Which excitation classes a density-matrix bound needs: methyl nitrite (CH₃ONO) with its C–O1–N–O2 dihedral at 60°, (8e, 7o)

The model geometry is Cs, with these bond lengths in Å: C–O1 1.42; N–O1 1.33; N–O2 1.20; C–H1 1.09; C–H2, C–H3 1.09. Angles: N–O1–C 119°, O2–N–O1 117°, H1–C–O1 106°, H2–C–O1 110°. Dihedrals: H2–C–O1–N −60°, O2–N–O1–C 0°, N–O1–C–H1 180°. From there the two halves turn rigidly about N–O1, until the dihedral C–O1–N–O2 is 60°. H is the Coulomb Hamiltonian of 8 electrons in the 7 natural orbitals of a singlet CASSCF/cc-pVDZ solution, with 12 inner orbitals kept full. This finite model is defined by its integrals in double precision, and its lower bounds say nothing about the continuum.

Orbitals (main atomic weights):
1: on O1; O1 2p 72%, O1 2s 15%
2: σ(C–O1); O1 2p 61%, C 2p 26%
3: σ(N–O1); O1 2p 54%, N 2p 37%
4: π(N–O2); O2 2p 61%, N 2p 34%
5: π*(N–O2); N 2p 54%, O2 2p 38%
6: σ*(N–O1); N 2p 40%, O1 2p 29%
7: σ*(C–O1); C 2p 43%, O1 2p 25%, non-valence 10%

The determinant Φ with occupations |2222000⟩ lies at −243.6647 hartree. E is H's lowest singlet eigenvalue, in millihartree (mEh) from there, and −E will be called the correlation energy. If operators are sorted by whether each index is filled or empty in Φ, which classes tighten the lower bound?

Energy bounds are rounded outwards (lower ones down, upper ones up). The gaps and percentages that follow come from the printed numbers.

⟨H⟩ is linear in the one- and two-electron density matrices (the moments), so its minimum under conditions that every state obeys is a lower bound, here certified in interval arithmetic. The minimizing moments are called the optimum. With annihilators a, occupations n = a†a and their total N, ⟨B†B⟩ ≥ 0 for any linear combination B of monomials aa (D), a†a† (Q) or a†a (G). For aaa (T1) or a†aa (T2), the three-electron terms cancel in ⟨B†B + BB†⟩ ≥ 0. The moments are spin-invariant, and obey the sum rules ⟨X(N − 8)⟩ = ⟨XS_z⟩ = 0 for X = 1 or a†a.

Full CI (490 singlet functions) gives a state Ψ with the leading weights |2222000⟩ 0.922, |2220200⟩ 0.046, |2202020⟩ 0.0091, |2022002⟩ 0.0063, |1212110⟩ 0.0043, |2112011⟩ 0.0026 and occupations 1.991, 1.977, 1.968, 1.904, 0.106, 0.033, 0.022. Ψ proves E ≤ −114.515 and is numerically exact, so a lower bound's gap to that is its own slack. DQG gives E ≥ −121.34 in 0.5 s, a gap of 6.825 mEh, or 6.0% of the correlation energy.

Write o for an annihilator on the filled orbitals 1, 2, 3 and 4, and v for one on the empty 5, 6 and 7. The column Φ has ⟨B†B⟩, or ⟨B†B + BB†⟩, in Φ for a monomial B on distinct spin orbitals. Moments are uncertified. Barring one class of monomials from the B of DQG gives:
class | monomials | Φ | E ≥ without it | factor on the gap
oo (D) | C(8,2) = 28 | 1 | −123.54 | ×1.32
ov (D) | 8×6 = 48 | 0 | −121.88 | ×1.08
vv (D) | C(6,2) = 15 | 0 | −123.56 | ×1.33
o†o† (Q) | C(8,2) = 28 | 0 | −130.27 | ×2.31
o†v† (Q) | 8×6 = 48 | 0 | −126.07 | ×1.69
v†v† (Q) | C(6,2) = 15 | 1 | −128.07 | ×1.99
o†o (G) | 8×8 = 64 | 0 | −218.7 | ×15.3
o†v (G) | 8×6 = 48 | 0 | −463 | ×51.1
v†o (G) | 6×8 = 48 | 1 | −376 | ×38.3
v†v (G) | 6×6 = 36 | 0 | −275.4 | ×23.6

Without vv, the optimum violates D, for example on orbitals 4 [π(N–O2)], 5 [π*(N–O2)] and 6 [σ*(N–O1)]. Take B₁ = a₄↓a₄↑, B₂ = a₅↓a₅↑ and B₃ = a₆↓a₆↑.
rounded mean of | Ψ | optimum
B₁†B₁ = n₄↑n₄↓ | 0.951 | 0.950
B₂†B₂ = n₅↑n₅↓ | 0.048 | 0.047
B₃†B₃ = n₆↑n₆↓ | 0.011 | 0.012
B₁†B₂ = a†₄↑a†₄↓a₅↓a₅↑ | −0.210 | −0.214
B₁†B₃ = a†₄↑a†₄↓a₆↓a₆↑ | −0.004 | −0.020
B₂†B₃ = a†₅↑a†₅↓a₆↓a₆↑ | 0.002 | −0.006
For B = B₁ + 4B₂ + 2B₃, the last column gives ⟨B†B⟩ = 0.950 + 16×0.047 + 4×0.012 − 8×0.214 − 4×0.020 − 16×0.006 = −0.138, against 0.099 in Ψ.

Without o†o†, the optimum violates Q, for example on orbitals 4 [π(N–O2)] and 5 [π*(N–O2)]. Take B₁ = a†₅↑a†₅↓ and B₂ = a†₄↑a†₄↓.
rounded mean of | Ψ | optimum
B₁†B₁ = (1−n₅↑)(1−n₅↓) = 1 − n₅↑ − n₅↓ + n₅↑n₅↓ | 0.943 | 0.929
B₂†B₂ = (1−n₄↑)(1−n₄↓) = 1 − n₄↑ − n₄↓ + n₄↑n₄↓ | 0.047 | 0.038
B₁†B₂ = a₅↓a₅↑a†₄↑a†₄↓ = a†₄↑a†₄↓a₅↓a₅↑ | −0.210 | −0.218
In the last column the cross term's size exceeds the Cauchy–Schwarz limit √(0.929×0.038) = 0.188. For B = B₁ + 4B₂, ⟨B†B⟩ = 0.929 + 16×0.038 − 8×0.218 = −0.207, against 0.015 in Ψ.

Without o†v, the optimum violates G, for example on orbitals 1 [on O1], 3 [σ(N–O1)], 5 [π*(N–O2)] and 6 [σ*(N–O1)]. Take B₁ = a†₆↓a₃↓, B₂ = a†₅↑a₁↑ and B₃ = a†₃↑a₆↑.
rounded mean of | Ψ | optimum
B₁†B₁ = n₃↓(1−n₆↓) = n₃↓ − n₃↓n₆↓ | 0.982 | 0.907
B₂†B₂ = n₁↑(1−n₅↑) = n₁↑ − n₁↑n₅↑ | 0.946 | 0.803
B₃†B₃ = (1−n₃↑)n₆↑ = n₆↑ − n₃↑n₆↑ | 0.015 | 0.081
B₁†B₂ = a†₃↓a₆↓a†₅↑a₁↑ = −a†₃↓a†₅↑a₆↓a₁↑ | −0.004 | 0.000
B₁†B₃ = a†₃↓a₆↓a†₃↑a₆↑ = a†₃↑a†₃↓a₆↓a₆↑ | −0.097 | −0.257
B₂†B₃ = a†₁↑a₅↑a†₃↑a₆↑ = a†₁↑a†₃↑a₆↑a₅↑ | 0.028 | 0.209
For B = B₁ − B₂ + 3B₃, the last column gives ⟨B†B⟩ = 0.907 + 0.803 + 9×0.081 − 2×0.000 − 6×0.257 − 6×0.209 = −0.357, against 1.321 in Ψ.

Now add one three-index class to DQG. An eigenvalue is the least value of a condition's mean square over B with coefficients of norm 1, here at the DQG optimum (– if above −10⁻⁵).
class | monomials | Φ | eigenvalue | E ≥ | gap closed
ooo (T1) | C(8,3) = 56 | 1 | – | −121.34 | 0%
oov (T1) | C(8,2)×6 = 168 | 0 | −0.0034 | −119.53 | 27%
ovv (T1) | 8×C(6,2) = 120 | 0 | −0.0034 | −120.63 | 10%
vvv (T1) | C(6,3) = 20 | 1 | – | −121.34 | 0%
o†oo (T2) | 8×C(8,2) = 224 | 0 | −0.00099 | −121.29 | 0.7%
o†ov (T2) | 8×8×6 = 384 | 0 | −0.0037 | −119.68 | 24%
o†vv (T2) | 8×C(6,2) = 120 | 1 | – | −121.34 | 0%
v†oo (T2) | 6×C(8,2) = 168 | 1 | – | −121.34 | 0%
v†ov (T2) | 6×8×6 = 288 | 0 | −0.0036 | −119.98 | 20%
v†vv (T2) | 6×C(6,2) = 90 | 0 | −0.00021 | −121.34 | 0%

Within oov, the DQG optimum violates T1, for example on orbitals 2 [σ(C–O1)], 4 [π(N–O2)], 6 [σ*(N–O1)] and 7 [σ*(C–O1)]. Take B₁ = a₆↑a₄↓a₂↑ and B₂ = a₇↑a₄↓a₂↑ (braces are anticommutators).
rounded mean of | Ψ | DQG
{B₁†, B₁} = n₂↑n₄↓n₆↑ + (1−n₂↑)(1−n₄↓)(1−n₆↑) = 1 − n₂↑ − n₄↓ − n₆↑ + n₂↑n₄↓ + n₂↑n₆↑ + n₄↓n₆↑ | 0.0145 | 0.0148
{B₂†, B₂} = n₂↑n₄↓n₇↑ + (1−n₂↑)(1−n₄↓)(1−n₇↑) | 0.0012 | 0.0000
{B₁†, B₂} = [n₂↑n₄↓ − (1−n₂↑)(1−n₄↓)]a†₆↑a₇↑ = −(1 − n₂↑ − n₄↓)a†₆↑a₇↑ | −0.0019 | −0.0034
In the last column B₂ has a mean square of about zero, which by Cauchy–Schwarz leaves no room for such a cross term. For B = B₁ + 3B₂, ⟨B†B + BB†⟩ = 0.0148 + 9×0.0000 − 6×0.0034 = −0.0056, against 0.0139 in Ψ. Alone, this 2×2 block gives E ≥ −121.32, closing 0.3% of the gap.

Two classes in the same B also bring their cross terms. The best six of the 21 pairs within T1 or T2:
pair | their separate shares | E ≥ | gap closed
o†oo with v†ov | 0.7% and 20% | −117.94 | 50%
o†ov with v†ov | 24% and 20% | −118.18 | 46%
o†ov with v†vv | 24% and 0% | −118.20 | 46%
o†ov with v†oo | 24% and 0% | −118.44 | 42%
oov with ovv | 27% and 10% | −118.50 | 42%
ooo with ovv | 0% and 10% | −119.01 | 34%

Across o†oo and v†ov, the DQG optimum violates T2, for example on orbitals 2 [σ(C–O1)], 3 [σ(N–O1)], 6 [σ*(N–O1)] and 7 [σ*(C–O1)]. Take B₁ = a†₆↓a₆↑a₂↑, B₂ = a†₂↓a₃↑a₂↑ and B₃ = a†₆↓a₇↑a₂↑.
rounded mean of | Ψ | DQG
{B₁†, B₁} = n₂↑n₆↑(1−n₆↓) + (1−n₂↑)(1−n₆↑)n₆↓ = n₆↓ + n₂↑n₆↑ − n₂↑n₆↓ − n₆↑n₆↓ | 0.0060 | 0.0056
{B₂†, B₂} = n₂↑(1−n₂↓)n₃↑ + (1−n₂↑)n₂↓(1−n₃↑) | 0.0027 | 0.0021
{B₃†, B₃} = n₂↑(1−n₆↓)n₇↑ + (1−n₂↑)n₆↓(1−n₇↑) | 0.0017 | 0.0014
{B₁†, B₂} = [n₂↑ + (1−n₂↑)]a†₂↓a†₆↑a₆↓a₃↑ = a†₂↓a†₆↑a₆↓a₃↑ | 0.0004 | −0.0004
{B₁†, B₃} = [n₂↑(1−n₆↓) − (1−n₂↑)n₆↓]a†₆↑a₇↑ = (n₂↑ − n₆↓)a†₆↑a₇↑ | −0.0014 | −0.0023
{B₂†, B₃} = [n₂↑ + (1−n₂↑)]a†₃↑a†₆↓a₇↑a₂↓ = a†₃↑a†₆↓a₇↑a₂↓ | −0.0004 | −0.0019
For B = B₁ + B₂ + 2B₃, the last column gives ⟨B†B + BB†⟩ = 0.0056 + 0.0021 + 4×0.0014 − 2×0.0004 − 4×0.0023 − 4×0.0019 = −0.0043, against 0.0091 in Ψ. Alone, this 3×3 block gives E ≥ −121.31, closing 0.4% of the gap.

Across o†ov and v†ov, the DQG optimum violates T2, for example on orbitals 3 [σ(N–O1)], 4 [π(N–O2)] and 6 [σ*(N–O1)]. Take B₁ = a†₄↓a₆↑a₃↑ and B₂ = a†₆↓a₆↑a₃↑.
rounded mean of | Ψ | DQG
{B₁†, B₁} = n₃↑(1−n₄↓)n₆↑ + (1−n₃↑)n₄↓(1−n₆↑) = n₄↓ − n₃↑n₄↓ + n₃↑n₆↑ − n₄↓n₆↑ | 0.001367 | 0.000068
{B₂†, B₂} = n₃↑n₆↑(1−n₆↓) + (1−n₃↑)(1−n₆↑)n₆↓ | 0.001318 | 0.000022
{B₁†, B₂} = −[n₃↑n₆↑ − (1−n₃↑)(1−n₆↑)]a†₆↓a₄↓ = (1 − n₃↑ − n₆↑)a†₆↓a₄↓ | −0.000014 | −0.000071
In the last column the cross term's size exceeds the Cauchy–Schwarz limit √(0.000068×0.000022) = 0.000039. For B = B₁ + B₂, ⟨B†B + BB†⟩ = 0.000068 + 0.000022 − 2×0.000071 = −0.000052, against 0.002657 in Ψ. Alone, this 2×2 block gains next to nothing.

From the best pair, classes are added according to the eigenvalue that they expose at the last optimum.
added | eigenvalue | spin-adapted operators | E ≥ | gap over −E | DQG gap closed | seconds
o†oo, v†ov | −0.0050 | 196 | −117.94 | 3.0% | 50% | 0.9
o†vv | −0.0022 | 244 | −117.09 | 2.2% | 62% | 1.0
o†ov | −0.0017 | 388 | −115.929 | 1.2% | 79% | 3.8
v†oo | −0.00050 | 454 | −115.405 | 0.78% | 87% | 5.0
v†vv | −0.00026 | 490 | −114.820 | 0.27% | 96% | 6.8
ooo, oov, ovv, vvv | not calculated | 637 | −114.810 | 0.26% | 96% | 7.2

With 31% of the operators, o†oo and v†ov bring 52% of what all of T1 and T2 bring.